A one-dimensional cluster A₃BC with contact forces

The real line holds three bosons A of mass 1, one particle B of mass 9 and one particle C of mass 1. H = Σpᵢ²/2mᵢ + Σgᵢⱼδ(xᵢ − xⱼ) over ten pairs (ħ = 1), where g(AA) = −4, g(AB) = −2, g(AC) = −2 and g(BC) = −1. Is A₃BC stable, and where is the bottom E of its spectrum?

Decimal bounds, including those on the margin of stability, are rounded outwards (lower ones down, upper ones up). Percentages come from the printed bounds.

A pair of reduced mass μ has the cusp exp(−κ|x|), with κ = −μg: κ(AA) = 4 × 1/2 = 2, κ(AB) = 2 × 9/10 = 9/5, κ(AC) = 2 × 1/2 = 1 and κ(BC) = 1 × 9/10 = 9/10. So A₂ is bound at −½ × 2 × 4 = −4, AB is bound at −½ × 9/5 × 2 = −9/5, AC is bound at −½ × 1 × 2 = −1 and BC is bound at −½ × 9/10 × 1 = −9/20.

Hall–Post: the internal kinetic energy is the sum of the pairs' relative ones with weights (mᵢ + mⱼ)/13, and each weight divides that pair's energy. That gives E ≥ −3 × 4/(2/13) − 3 × (9/5)/(10/13) − 3 × 1/(2/13) − (9/20)/(10/13) = −21021/200 = −105.1050.

Barta: E is at least the least Hψ/ψ of any positive ψ. The product ψ of the ten cusps cancels every δ, and decays in each gap at the rate a = Σκ of the pairs spanning it. With vᵢ = −∂ᵢ ln ψ/mᵢ, the ten orderings up to reflection have
ordering | a | v | Hψ/ψ = −Σ½mv² | probability
AAABC | 34/5, 48/5, 42/5, 39/10 | −34/5, −14/5, 6/5, 1/2, 39/10 | −3649/100 | 0.1354
AAACB | 34/5, 48/5, 42/5, 63/10 | −34/5, −14/5, 6/5, 21/10, 7/10 | −3217/100 | 0.0838
AABAC | 34/5, 48/5, 87/10, 39/10 | −34/5, −14/5, 1/10, 24/5, 39/10 | −4621/100 | 0.1307
AABCA | 34/5, 48/5, 87/10, 34/5 | −34/5, −14/5, 1/10, 19/10, 34/5 | −5201/100 | 0.0750
AACAB | 34/5, 48/5, 19/2, 63/10 | −34/5, −14/5, 1/10, 16/5, 7/10 | −3437/100 | 0.0741
AACBA | 34/5, 48/5, 19/2, 34/5 | −34/5, −14/5, 1/10, 3/10, 34/5 | −5057/100 | 0.0687
ABAAC | 34/5, 19/2, 87/10, 39/10 | −34/5, −3/10, 4/5, 24/5, 39/10 | −4297/100 | 0.1321
ABACA | 34/5, 19/2, 87/10, 34/5 | −34/5, −3/10, 4/5, 19/10, 34/5 | −4877/100 | 0.0758
ACAAB | 34/5, 87/10, 19/2, 63/10 | −34/5, −19/10, −4/5, 16/5, 7/10 | −3257/100 | 0.0818
BAAAC | 63/10, 19/2, 87/10, 39/10 | −7/10, −16/5, 4/5, 24/5, 39/10 | −2677/100 | 0.1426
The least value, in AABCA, proves E ≥ −5201/100 = −52.0100. The probabilities go as 1/Πa, and averaging with their unrounded values gives E ≤ −39.4519.

The v need not be a gradient. Squaring ∂ᵢ + mᵢvᵢ proves E ≥ −max Σ½mv² whenever the separation speeds of two neighbours, before and after their exchange, add up to at least −2g: 8 for AA, 4 for AB, 4 for AC and 2 for BC. The optimum rounds to this, with v reversed and negated in mirror images.
ordering | v | Σ½mv²
AAABC | −7.28, −3.28, 0.72, 0.69, 3.63 | 40.8685
AAACB | −7.55, −3.55, 0.45, 1.91, 0.97 | 40.96185
AABAC | −6.48, −2.48, 0.08, 4.11, 4.1 | 40.95025
AABCA | −6.3, −2.3, 0.12, 1.78, 5.79 | 40.90105
AACAB | −7.45, −3.45, −0.61, 1.93, 1.06 | 40.8072
AACBA | −6.68, −2.68, 0.1, 0.44, 5.31 | 40.87665
ABAAC | −5.68, −0.54, 0.9, 4.9, 4.69 | 40.85145
ABACA | −5.53, −0.49, 1.09, 2.31, 6.52 | 40.8882
ACAAB | −7.33, −3.01, −1.85, 2.15, 1.11 | 40.96145
BAAAC | −1.16, −2.3, 1.7, 5.7, 5.38 | 40.8624
In AABAC, for instance, AA has 2 × 4 = 8, AB has 2.56 + 1.44 = 4 with ABAAC, BA has 4.03 − 0.03 = 4 with AAABC and AC has −0.01 + 4.01 = 4 with AABCA. Hence E ≥ −40.96185.

For an upper bound, let the rate in a gap depend freely on the two groups that it separates: a = 6.6 for A–A₂BC, 8.2 for B–A₃C, 4.3 for C–A₃B, 9.7 for A₂–ABC, 10.3 for AB–A₂C, 9 for AC–A₂B and 9.4 for BC–A₃.
ordering | probability | v | Σ½mv² | contacts Σga
AAABC | 0.1378 | −6.6, −3.1, 0.3, 17/30, 4.3 | 37.32 | −26.4 − 38.8 − 18.8 − 4.3 = −88.3
AAACB | 0.0723 | −6.6, −3.1, 0.3, 1.2, 41/45 | 31.09 | −26.4 − 38.8 − 18.8 − 8.2 = −92.2
AABAC | 0.1440 | −6.6, −3.1, 7/90, 4.7, 4.3 | 46.90 | −26.4 − 19.4 − 18 − 8.6 = −72.4
AABCA | 0.0938 | −6.6, −3.1, 7/90, 2.4, 6.6 | 51.27 | −26.4 − 19.4 − 9 − 13.2 = −68
AACAB | 0.0660 | −6.6, −3.1, −0.6, 2.1, 41/45 | 32.71 | −26.4 − 19.4 − 20.6 − 16.4 = −82.8
AACBA | 0.0820 | −6.6, −3.1, −0.6, 37/90, 6.6 | 49.31 | −26.4 − 19.4 − 10.3 − 13.2 = −69.3
ABAAC | 0.1356 | −6.6, −37/90, 1.3, 4.7, 4.3 | 43.68 | −13.2 − 20.6 − 36 − 8.6 = −78.4
ABACA | 0.0883 | −6.6, −37/90, 1.3, 2.4, 6.6 | 48.05 | −13.2 − 20.6 − 18 − 13.2 = −65
ACAAB | 0.0711 | −6.6, −2.4, −1.3, 2.1, 41/45 | 31.45 | −13.2 − 18 − 41.2 − 16.4 = −88.8
BAAAC | 0.1091 | −41/45, −2.1, 1.3, 4.7, 4.3 | 27.08 | −16.4 − 41.2 − 36 − 8.6 = −102.2
The unrounded entries give E ≤ −40.1111, and sums of 3, 8 and 24 such functions, with identical particles told apart and then symmetrized, give −40.2480, −40.3973 and −40.4935 (2.3 s).

Against E ≤ −40.4935, relative gaps are 160% for Hall–Post, 28% for Barta and 0.99% for the unrounded v, whose bound is −40.8930 (20 ms). Uncertified, the optimum's multipliers (and the trial state) give probability 0.165 (0.155) to AABAC, 0.138 (0.139) to AAABC and 0.141 (0.139) to ABAAC, the trial state's three likeliest orderings, while ⟨δ⟩ is 3.41 (3.37) for AA, 3.80 (3.75) for AB, 2.55 (2.54) for AC and 2.77 (2.84) for BC.

The same bound on the fragments gives thresholds of at least −29.6778 for C + A₃B, at least −23.5938 for B + A₃C, −329/20 for BC + A₃, at least −16.4409 for A + A₂BC, at least −11.3420 for AC + A₂B, at least −9.3327 for AB + A₂C and at least −8.3088 for A₂ + ABC. So A₃BC is stable, by at least 10.8157, or about 27% of |E|.